Ground-state phase diagram of the Ising model on the stacked triangular lattice

The infinite stacked triangular lattice consists of the integer points (x, y, z), with metric R² = x² + xy + y² + 2z². Each site has a spin σ = ±1, and H = Σ J σᵢσⱼ, counting each pair once, with couplings labelled by symmetry class.

class | R² | example | pairs per site
1 | 1 | (0,0,0) to (1,0,0) | 3
2 | 2 | (0,0,0) to (0,0,1) | 1
3′ | 3 | (0,0,0) to (1,1,0), Δz = 0 | 3
4 | 4 | (0,0,0) to (2,0,0) | 3

Bound the ground-state energy per site, E₀, for all real J₁, J₂, J₃′ and J₄.

With spatial averages C = ⟨σᵢσⱼ⟩, the energy per site is E = 3J₁C₁ + J₂C₂ + 3J₃′C₃′ + 3J₄C₄. An inequality that holds in every state of a small cluster can be averaged over all the cluster's symmetry images. That makes it a linear constraint on these moments in any configuration, periodic or not. Below, a, b, c, … are the values on a cluster's sites, in order, and brackets give the classes of their pairs.

On the straight row a (0,0,0), b (1,0,0), c (2,0,0) [ab, bc in class 1; ac in 4], ⟨(a−b+c)²⟩ = 3 − 4C₁ + 2C₄ ≥ 1, as the sum is odd, so L₁ = 1 − 2C₁ + C₄ ≥ 0.
On the equilateral triangle a (0,0,0), b (2,0,0), c (0,2,0) [all pairs in class 4], (a+b+c)² ≥ 1 gives L₂ = 1 + 3C₄ ≥ 0.
On (2,0,0), (0,1,0), (1,2,0) [all pairs in class 3′], (a+b+c)² ≥ 1 gives L₃ = 1 + 3C₃′ ≥ 0.
On (0,0,0), (2,0,0), (0,1,0) [ac in 1; bc in 3′; ab in 4], (a−b+c)² ≥ 1 gives L₄ = 1 + C₁ − C₃′ − C₄ ≥ 0.
On (0,0,0), (1,0,0), (0,1,0) [all pairs in class 1], (a+b+c)² ≥ 1 gives L₅ = 1 + 3C₁ ≥ 0.
On a (1,−1,0), b (0,0,0), c (2,0,0), d (0,1,0), e (1,1,0) [ab, bd, ce, de in 1; ac, ad, be, cd in 3′; ae, bc in 4], ⟨(a−b+c+d−e)²⟩ = 5 − 8C₁ + 8C₃′ − 4C₄ ≥ 1, so L₆ = 1 − 2C₁ + 2C₃′ − C₄ ≥ 0.
On a (0,0,0), b (1,0,0), c (2,0,0), d (0,1,0), e (0,2,0) [ab, ad, bc, bd, de in 1; be, cd in 3′; ac, ae, ce in 4], ⟨(a−b+c−d+e)²⟩ = 5 − 6C₁ − 4C₃′ + 6C₄ ≥ 1, so L₇ = 2 − 3C₁ − 2C₃′ + 3C₄ ≥ 0.
On the centred hexagon a (1,0,0), b (2,0,0), c (0,1,0), d (1,1,0), e (2,1,0), f (0,2,0), g (1,2,0) [ab, ac, ad, bd, be, cd, cf, de, df, dg, eg, fg in 1; ae, af, bc, bg, cg, ef in 3′; ag, bf, ce in 4], ⟨(a+b+c+d+e+f+g)²⟩ = 7 + 24C₁ + 12C₃′ + 6C₄ ≥ 1, so L₈ = 1 + 4C₁ + 2C₃′ + C₄ ≥ 0.

These, with the obvious 1 + C₂ ≥ 0 and 1 − C₂ ≥ 0, enclose a polytope with 14 vertices. As E is linear, its least value at a vertex bounds E₀ from below.

vertex | k with Lₖ = 0 | C₁ | C₂ | C₃′ | C₄ | E
I | 1, 4, 6, 7 | 1 | 1 | 1 | 1 | 3J₁ + J₂ + 3J₃′ + 3J₄
II | 1, 4, 6, 7 | 1 | −1 | 1 | 1 | 3J₁ − J₂ + 3J₃′ + 3J₄
III | 3, 4, 5, 6, 8 | −1/3 | 1 | −1/3 | 1 | J₂ + 3J₄ − J₁ − J₃′
IV | 3, 4, 5, 6, 8 | −1/3 | −1 | −1/3 | 1 | 3J₄ − J₁ − J₂ − J₃′
V | 2, 4, 5, 7 | −1/3 | 1 | 1 | −1/3 | J₂ + 3J₃′ − J₁ − J₄
VI | 1, 2, 3, 6 | 1/3 | 1 | −1/3 | −1/3 | J₁ + J₂ − J₃′ − J₄
VII | 1, 2, 3, 6 | 1/3 | −1 | −1/3 | −1/3 | J₁ − J₂ − J₃′ − J₄
VIII | 2, 5, 8 | −1/3 | 1 | 1/3 | −1/3 | J₂ + J₃′ − J₁ − J₄
IX | 2, 5, 8 | −1/3 | −1 | 1/3 | −1/3 | J₃′ − J₁ − J₂ − J₄
X | 2, 4, 5, 7 | −1/3 | −1 | 1 | −1/3 | 3J₃′ − J₁ − J₂ − J₄
XI | 1, 2, 7 | 1/3 | 1 | 0 | −1/3 | J₁ + J₂ − J₄
XII | 1, 2, 7 | 1/3 | −1 | 0 | −1/3 | J₁ − J₂ − J₄
XIII | 2, 3, 8 | 0 | 1 | −1/3 | −1/3 | J₂ − J₃′ − J₄
XIV | 2, 3, 8 | 0 | −1 | −1/3 | −1/3 | −J₂ − J₃′ − J₄

Periodic structures realize these:
I: σ = +1 everywhere.
II: σ = −1 only where z ≡ 0 mod 2 (2-site cell).
III: σ = −1 only where y ≡ 0 mod 2 (2-site cell).
IV: σ = −1 only where y + z ≡ 0 mod 2 (2-site cell).
V: σ = +1 only where x − y ≡ 0 mod 3 (3-site cell).
VI: σ = −1 only where y ≡ 0, 1 mod 4 (4-site cell).
VII: σ = −1 only where y + 2z ≡ 0, 1 mod 4 (4-site cell).
VIII: σ = −1 only where x − y ≡ 0, 1 mod 4 (4-site cell).
IX: σ = −1 only where 2x + y + 2z ≡ 0, 1 mod 4 (4-site cell).
X: σ = −1 only where 2x − 2y + 3z ≡ 0, 1, 2 mod 6 (6-site cell).
XI: σ = −1 only where x − y ≡ 0, 1, 2, 3 mod 8 (8-site cell).
XII: σ = −1 only where x − y + 4z ≡ 0, 1, 2, 3 mod 8 (8-site cell).
XIII: σ = −1 only where 2x − y ≡ 0, 1, 3, 6 mod 8 (8-site cell).
XIV: σ = −1 only where 3x + y + 4z ≡ 0, 1, 2, 3 mod 8 (8-site cell).

As all 14 are realized, the bound is always exact. A realized vertex is a ground state wherever no adjacent vertex (in brackets) is lower, for example:
XII: 2J₁ + 3J₃′ + 4J₄ ≥ 0 (II), J₃′ ≤ 0 (VII), 3J₃′ ≥ 2J₁ (X), J₂ ≥ 0 (XI).
XIII: 4J₄ ≥ J₁ (III), J₁ ≥ 0 (VI), 2J₃′ ≥ J₁ (VIII), J₂ ≤ 0 (XIV).
XIV: 4J₄ ≥ J₁ (IV), J₁ ≥ 0 (VII), 2J₃′ ≥ J₁ (IX), J₂ ≥ 0 (XIII).

The last table starts from the box in which each moment has its own range, and admits the Lₖ by cluster size. It counts the region's vertices and those that a structure realizes. The searches whose results were kept took 0.9 s.

inequalities | vertices | realized | relative volume
none | 16 | 2 | 10.1
up to 3 sites | 14 | 8 | 1.75
up to 5 sites | 12 | 10 | 1.06
up to 7 sites | 14 | 14 | 1.00